Casimir bounds for Fe₄Mn₄ as a pair of butterflies linked at the wing tips

Sites 1, 2, 5, 6 are Fe³⁺ (s = 5/2); sites 3, 4, 7, 8 are Mn³⁺ (s = 2). H = Σ J Sᵢ·Sⱼ over 12 bonds (model values, cm⁻¹):
J = 30 on 1–2, 5–6
J = 10 on 1–3, 1–4, 2–3, 2–4, 5–7, 5–8, 6–7, 6–8
J = −4 on 3–7, 4–8
Bound E₀, the lowest of its 810,000 energies, by splitting H into solvable pieces.

Bounds are rounded outwards (lower ones down, upper ones up). Gaps, the slack and its shares come from the printed numbers.

If H is a sum of pieces, E₀ is at least the sum of their lowest eigenvalues. S(A) sums the spins on the sites A, so S(A)² = Σ s(s+1) + 2Σ Sᵢ·Sⱼ. Two such spins of sizes a and b, coupled to c (written a ⊗ b → c), have S(A)·S(B) = [c(c+1) − a(a+1) − b(b+1)]/2. Images are under the 16 symmetries generated by (5 6), (3 4)(7 8), (1 2) and (1 5)(2 6)(3 7)(4 8).

Minimizing each bond, E₀ ≥ −2×30×(5/2)×(5/2 + 1) − 8×10×2×(5/2 + 1) − 2×4×2×2 = −1117. That would need S₁·S(2,3,4) = −8.75 − 2×7 = −22.75, below its minimum −18.75.

A star is a site with some of its neighbours. A linear program shares the couplings among stars:
  10 S₁·S(2,3,4) ≥ −10×(5/2)×(13/2 + 1) = −187.5; likewise S₂·S(1,3,4), S₅·S(6,7,8) and S₆·S(5,7,8)
  10 S₁·S₂ ≥ −10×(5/2)×(5/2 + 1) = −87.5; likewise S₅·S₆
  −4 S₃·S₇ ≥ −4×2×2 = −16; likewise S₄·S₈
Pairs in several pieces get their full J: 3×10 = 30 on 1–2 (and pairs equivalent by symmetry). So E₀ ≥ −4×187.5 − 2×87.5 − 2×16 = −957. No weights do better: ⟨Sᵢ·Sⱼ⟩ = −8.75 on 1–2, 5–6; −5 on 1–3, 1–4, 2–3, 2–4, 5–7, 5–8, 6–7, 6–8; 4 on 3–7, 4–8 obeys all such inequalities at this energy. But it makes S(1,2,3)² = 23.5 + 2×(−8.75 − 2×5) = −14, below its minimum 0.

Adding triangles:
  5 S(1,2,3)² ≥ 0; likewise S(1,2,4)², S(5,6,7)² and S(5,6,8)²
  10 S₁·S₂ ≥ −10×(5/2)×(5/2 + 1) = −87.5; likewise S₅·S₆
  −4 S₃·S₇ ≥ −4×2×2 = −16; likewise S₄·S₈
Pairs in several pieces get their full J: 3×10 = 30 on 1–2 (and pairs equivalent by symmetry). Subtract the squares' s(s+1) terms, 40×8.75 + 20×6 = 470. So E₀ ≥ −2×87.5 − 2×16 − 470 = −677. Bicliques such as S(1,2)·S(3,4) gain nothing.

S(A)², S(B)² and S(A)·S(B) commute, so mixed pieces are solvable too, bonded or not:
  10 S(1,2)·S(3,4) + 15 S(1,2)² is least at 1 ⊗ 4 → 3: 10×(−5) + 15×2 = −20 [2 images]
  −4 S₃·S₇ ≥ −4×2×2 = −16; likewise S₄·S₈
Subtract the squares' s(s+1) terms, 60×8.75 = 525. So E₀ ≥ −2×20 − 2×16 − 525 = −597.

Any state's mean energy bounds E₀ from above. A collinear state with 2, 5 down frustrates 1–3, 1–4, 6–7, 6–8 and gives −2×187.5 − 4×50 − 2×16 + 4×50 = −407. In a coupled state Sᵢ acts as gᵢS(A) (projection theorem), with g = 1 at first. Joining A to B adds the energy K times the product S(A)·S(B), where K = Σ J gᵢgⱼ over the bonds between them:
  Align S(3,4) to 4: g = 1/2.
  Align S(7,8) to 4: g = 1/2.
  S₅ with S₆, 5/2 ⊗ 5/2 → 1: product (2 − 8.75 − 8.75)/2 = −7.75, K = 30, energy −232.5; g scales by 1/2 and 1/2.
  S(5,6) with S(7,8), 1 ⊗ 4 → 3: product (12 − 2 − 20)/2 = −5, K = 4×10×(1/2)×(1/2) = 10, energy −50; g scales by (2 − 5)/12 = −1/4 and 5/4.
  S₁ with S₂, 5/2 ⊗ 5/2 → 1: product (2 − 8.75 − 8.75)/2 = −7.75, K = 30, energy −232.5; g scales by 1/2 and 1/2.
  S(1,2) with S(3,4), 1 ⊗ 4 → 3: product (12 − 2 − 20)/2 = −5, K = 4×10×(1/2)×(1/2) = 10, energy −50; g scales by (2 − 5)/12 = −1/4 and 5/4.
  S(1,2,3,4) with S(5,6,7,8), 3 ⊗ 3 → 6: product (42 − 12 − 12)/2 = 9, K = −2×4×(5/8)×(5/8) = −3.125, energy −28.125.
So E₀ ≤ −2×232.5 − 2×50 − 28.125 = −593.125, with S = 6.

method | certified E₀ | relative gap to −594.25
12 bonds | ≥ −1117.00 | 88%
+ 32 stars | ≥ −957.00 | 61%
+ 4 triangles | ≥ −677.00 | 14%
+ 2 bicliques | ≥ −677.00 | 14%
4 pieces as above | ≥ −597.00 | 0.46%
SDP, ⟨O†O⟩ ≥ 0 for O linear in the spins (7 moments, <0.1 s) | ≥ −653.01 | 9.9%
SDP, O quadratic (67 moments, <0.1 s) | ≥ −595.77 | 0.26%
collinear | ≤ −407.00 | 32%
coupled | ≤ −593.12 | 0.19%
matrix-product state (28 multiplets kept, S = 6, 2 s) | ≤ −594.25 | 0

Uncertified ⟨Sᵢ·Sⱼ⟩, averaged over images, in the matrix-product state (coupled state in brackets): −7.75 (−7.75) on 1–2, −1.24 (−1.25) on 1–3, 3.76 (3.52) on 3–7. The last split's slack, −594.25 + 597 = 2.75, divides among its pieces by how far their means in that state (from unrounded correlations) exceed their minima:
piece | mean | minimum | share with images
−4 S₃·S₇ | −15.02 | −16 | 71%
10 S(1,2)·S(3,4) + 15 S(1,2)² | −19.605 | −20 | 29%